A particle in a wavy disc with the harmonics 1, 5 and 6

A hard wall follows (1.25ρ cos t, ρ sin t), with ρ = 1 + 0.3 cos t + 0.05 cos 5t + 0.02 cos 6t. Bound the lowest eigenvalue λ of the continuum −∇² inside.

Bounds, including those on the sums u and v, are rounded outwards (lower ones down, upper ones up). Percentages come from the printed bounds.

The area is 1.3080625π, so Faber–Krahn gives λ ≥ 4.421. In polar coordinates, these two sums solve −∇²ψ = k²ψ exactly, for k = 2.11 and 2.16:

u = J₀(2.11r) + 0.72 J₁(2.11r) cos θ + 0.42 J₂(2.11r) cos 2θ + 0.02 J₃(2.11r) cos 3θ − 0.78 J₄(2.11r) cos 4θ + 5.2 J₅(2.11r) cos 5θ − 4.6 J₆(2.11r) cos 6θ
v = J₀(2.16r) + 0.72 J₁(2.16r) cos θ + 0.42 J₂(2.16r) cos 2θ + 0.07 J₃(2.16r) cos 3θ − 0.81 J₄(2.16r) cos 4θ + 5 J₅(2.16r) cos 5θ − 4.7 J₆(2.16r) cos 6θ

Along the part of the wall that symmetry doesn't repeat, with each term rounded to four decimals and left out if that gives zero:

t | r, θ | u on the wall | v on the wall
0° | 1.713, 0.0° | −0.3930 + 0.0647 + 0.1860 + 0.0080 − 0.1731 + 0.4730 − 0.1374 = 0.0282 | −0.3992 + 0.0391 + 0.1800 + 0.0286 − 0.1905 + 0.4969 − 0.1577 = −0.0028
15° | 1.609, 12.1° | −0.3633 + 0.1279 + 0.1802 + 0.0060 − 0.0975 + 0.1826 − 0.0299 = 0.0060 | −0.3765 + 0.1042 + 0.1769 + 0.0216 − 0.1079 + 0.1926 − 0.0345 = −0.0236
30° | 1.427, 24.8° | −0.2636 + 0.2191 + 0.1324 + 0.0017 + 0.0166 − 0.1268 + 0.0456 = 0.0250 | −0.2865 + 0.2013 + 0.1324 + 0.0061 + 0.0185 − 0.1345 + 0.0528 = −0.0099
45° | 1.332, 38.7° | −0.1893 + 0.2284 + 0.0441 − 0.0024 + 0.0761 − 0.1649 + 0.0227 = 0.0147 | −0.2156 + 0.2156 + 0.0445 − 0.0088 + 0.0850 − 0.1754 + 0.0264 = −0.0283
60° | 1.276, 54.2° | −0.1393 + 0.1870 − 0.0620 − 0.0048 + 0.0589 + 0.0022 − 0.0240 = 0.0180 | −0.1670 + 0.1786 − 0.0628 − 0.0177 + 0.0659 + 0.0024 − 0.0279 = −0.0285
75° | 1.147, 71.5° | −0.0079 + 0.1180 − 0.1456 − 0.0033 − 0.0142 + 0.0876 − 0.0058 = 0.0288 | −0.0371 + 0.1149 − 0.1485 − 0.0123 − 0.0159 + 0.0935 − 0.0068 = −0.0122
90° | 0.980, 90.0° | 0.1850 − 0.1545 − 0.0299 + 0.0067 = 0.0073 | 0.1571 − 0.1588 − 0.0337 + 0.0078 = −0.0276
105° | 0.890, 108.5° | 0.2942 − 0.1330 − 0.1089 + 0.0018 − 0.0058 − 0.0273 − 0.0014 = 0.0196 | 0.2683 − 0.1327 − 0.1124 + 0.0068 − 0.0066 − 0.0293 − 0.0016 = −0.0075
120° | 0.902, 125.8° | 0.2794 − 0.2448 − 0.0438 + 0.0022 + 0.0178 − 0.0005 − 0.0034 = 0.0069 | 0.2532 − 0.2442 − 0.0452 + 0.0081 + 0.0201 − 0.0005 − 0.0040 = −0.0125
135° | 0.932, 141.3° | 0.2434 − 0.3253 + 0.0318 + 0.0011 + 0.0225 + 0.0329 + 0.0031 = 0.0095 | 0.2165 − 0.3238 + 0.0328 + 0.0040 + 0.0255 + 0.0353 + 0.0036 = −0.0061
150° | 0.910, 155.2° | 0.2696 − 0.3795 + 0.0912 − 0.0006 + 0.0037 + 0.0169 + 0.0038 = 0.0051 | 0.2433 − 0.3782 + 0.0940 − 0.0023 + 0.0041 + 0.0182 + 0.0044 = −0.0165
165° | 0.861, 167.9° | 0.3302 − 0.4096 + 0.1188 − 0.0016 − 0.0124 − 0.0115 − 0.0010 = 0.0129 | 0.3052 − 0.4096 + 0.1228 − 0.0061 − 0.0141 − 0.0123 − 0.0011 = −0.0152
180° | 0.837, 180.0° | 0.3591 − 0.4181 + 0.1252 − 0.0019 − 0.0169 − 0.0205 − 0.0027 = 0.0242 | 0.3348 − 0.4188 + 0.1295 − 0.0070 − 0.0191 − 0.0220 − 0.0032 = −0.0058

A fine grid with a bound on the second derivative proves u ≥ 0.0045 and v ≤ −0.0026 on the whole wall. As v(0) = 1, a nodal domain of v lies inside, so λ ≤ 2.16² = 4.6656. If u were negative somewhere inside, that nodal domain would have the level 2.11², and so by Faber–Krahn an area of at least 1.298π. For r ≤ 0.15, |Jₘ(x)| ≤ (x/2)ᵐ/m! gives u ≥ J₀(0.3165) − 0.120 > 0. The remaining area 1.2855625π is too small. So u is positive, and by Barta λ ≥ 2.11² = 4.4521. Linear programs for the coefficients, which must leave a margin for the gaps in the grid, give:

highest order | lower | upper | gap/upper | time
0 | 1.97 | none found | – | 0.1 s
1 | 3.16 | 6.03 | 48% | 0.2 s
2 | 4.03 | 4.99 | 19% | 0.3 s
4 | 4.15 | 4.91 | 15% | 0.4 s
7 | 4.49 | 4.62 | 2.8% | 0.7 s
11 | 4.534 | 4.573 | 0.85% | 1.0 s
17 | 4.543 | 4.565 | 0.48% | 1.6 s

The best lower bound, 4.543, beats Faber–Krahn by 2.8%.